Quantum bond vibrations in o-xylylene, C₈H₈

In a Su–Schrieffer–Heeger model without Coulomb terms, 8 π electrons in all, each of spin ½, move on 8 carbon atoms, bonded along 1–2–3–4, 2–8–7–6–5–3. The one-electron matrix h has −t on each of the 8 bonds, and each t is the coordinate of its own untruncated oscillator, with the potential (t − 1)²/κ and the quantum ω. In units of an unstrained bond's hopping, κ = 0.4 and ω = 0.2. Enclose the ground energy E, counted from the free oscillators' zero-point energy.

Bounds are rounded outwards (lower ones down, upper ones up), and both terms of a bond's energy are rounded so as to lower it. The tables' gaps come from the printed numbers.

At t = 1, det(x + h) = (x⁴ + 2x³ − 2x² − 3x + 1)(x⁴ − 2x³ − 2x² + 3x + 1). The occupied Hückel levels are −2.194, −1.295, −1.194, −0.295, which before rounding give −9.954. A Lewis structure that doubles 1–2, 3–4, 5–6, 7–8, at t = 1.4, gives E ≤ −4·2.4 = −9.6.

At any geometry the electrons' energy is at least −tr|X|, with X = h − μ, and tr|X| ≤ tr(A + XA⁻¹X)/2 for every matrix A > 0. That is quadratic in the t's, so H lies above a set of softened harmonic oscillators. For μ = 0 and a diagonal A, each atom adds −A/2. A bond gains −ct², with c the mean of 1/A on its two atoms, and its ground energy is −c/(1 − κc) + (ω/2)(√(1 − κc) − 1).
A = 1.8, as in McClelland's bound, gives E ≥ −8·0.9 − 8(0.7143 + 0.0119) = −13.0096. Better, take A = 1.3 on the two atoms with one bond, 1.8 on the four atoms with two bonds and 2.2 on the two atoms with three bonds:
two bonds of type 1–3: c = 175/286, 1 − κc = 108/143, energy −0.8102 − 0.0131
three bonds of type 2–2: c = 5/9, 1 − κc = 7/9, energy −0.7143 − 0.0119
two bonds of type 2–3: c = 50/99, 1 − κc = 79/99, energy −0.633 − 0.0107
one bond of type 3–3: c = 5/11, 1 − κc = 9/11, energy −0.5556 − 0.0096
So E ≥ −(2·1.3 + 4·1.8 + 2·2.2)/2 − 2·0.8233 − 3·0.7262 − 2·0.6437 − 1·0.5652 = −12.7778.

From above, relaxing the bonds to t = 1 + κp, with p the bond order, moves the levels to −2.70, −1.63, −1.54, −0.46, at an elastic cost of 1.360. From the unrounded levels, that determinant gives E ≤ −11.292, and mixing in states with one phonon and one electron–hole pair gives E ≤ −11.321 (20 ms). The unrounded levels' HOMO–LUMO gap goes from 0.590 to 0.915. The tables give upper minus lower bound relative to the upper bound's gain over Hückel, here 1.367. The choice A = |X|, with μ at the Fermi level, makes the inequality exact at one geometry. At the relaxed one its diagonal is 1.09, 2.00, 2.00, 1.09, 1.58, 1.66, 1.66, 1.58. The first two rows are worked above, and each later bound is a separate certificate with a full matrix A.
A | E ≥ | gap
a number | −13.0096 | 124%
by number of bonds | −12.7778 | 107%
|X| with every t ≈ 1.25 | −11.558 | 17%
|X| at the relaxed geometry | −11.447 | 9.2%
optimized (8 ms) | −11.443 | 8.9%

At the relaxed geometry the comparison potential touches the true one and is convex, so for classical nuclei that geometry is the global minimum (to 10⁻⁶ in energy). The optimized A leaves frequencies of 0.71, 0.73, 0.76, 0.81, 0.86, 0.88, 0.88, 0.90 times ω. Against the determinant it loses 0.151, 2.3% of that in the potential's minimum and 97.7% in zero-point energy, while the phonon admixture gains 0.029. Uncertified:
bonds | Hückel p | relaxed t | mean t in the lower bound
1–2, 3–4, 5–6, 7–8 | 0.77 | 1.33 | 1.32
2–3 | 0.39 | 1.14 | 1.14
2–8, 3–5 | 0.48 | 1.17 | 1.18
6–7 | 0.54 | 1.19 | 1.20

one change | range of relaxed t | E ≥, relaxed A | E ≥, optimized A | E ≤ | gap
ω = 0.03 | as above | −11.316 | −11.316 | −11.297 | 1.4%
ω = 0.3 | as above | −11.524 | −11.516 | −11.334 | 13%
ω = 0.5 | as above | −11.677 | −11.656 | −11.358 | 21%
ω = 1 | as above | −12.061 | −11.987 | −11.405 | 40%
κ = 0.1 | 1.04 to 1.08 | −10.330 | −10.329 | −10.293 | 11%
κ = 0.2 | 1.07 to 1.16 | −10.703 | −10.702 | −10.634 | 10%
κ = 0.3 | 1.11 to 1.24 | −11.076 | −11.073 | −10.977 | 9.4%
κ = 1.2 | 1.35 to 2.07 | −14.419 | −14.412 | −14.153 | 6.2%
κ = 1.5 | 1.41 to 2.36 | −15.545 | −15.537 | −15.247 | 5.5%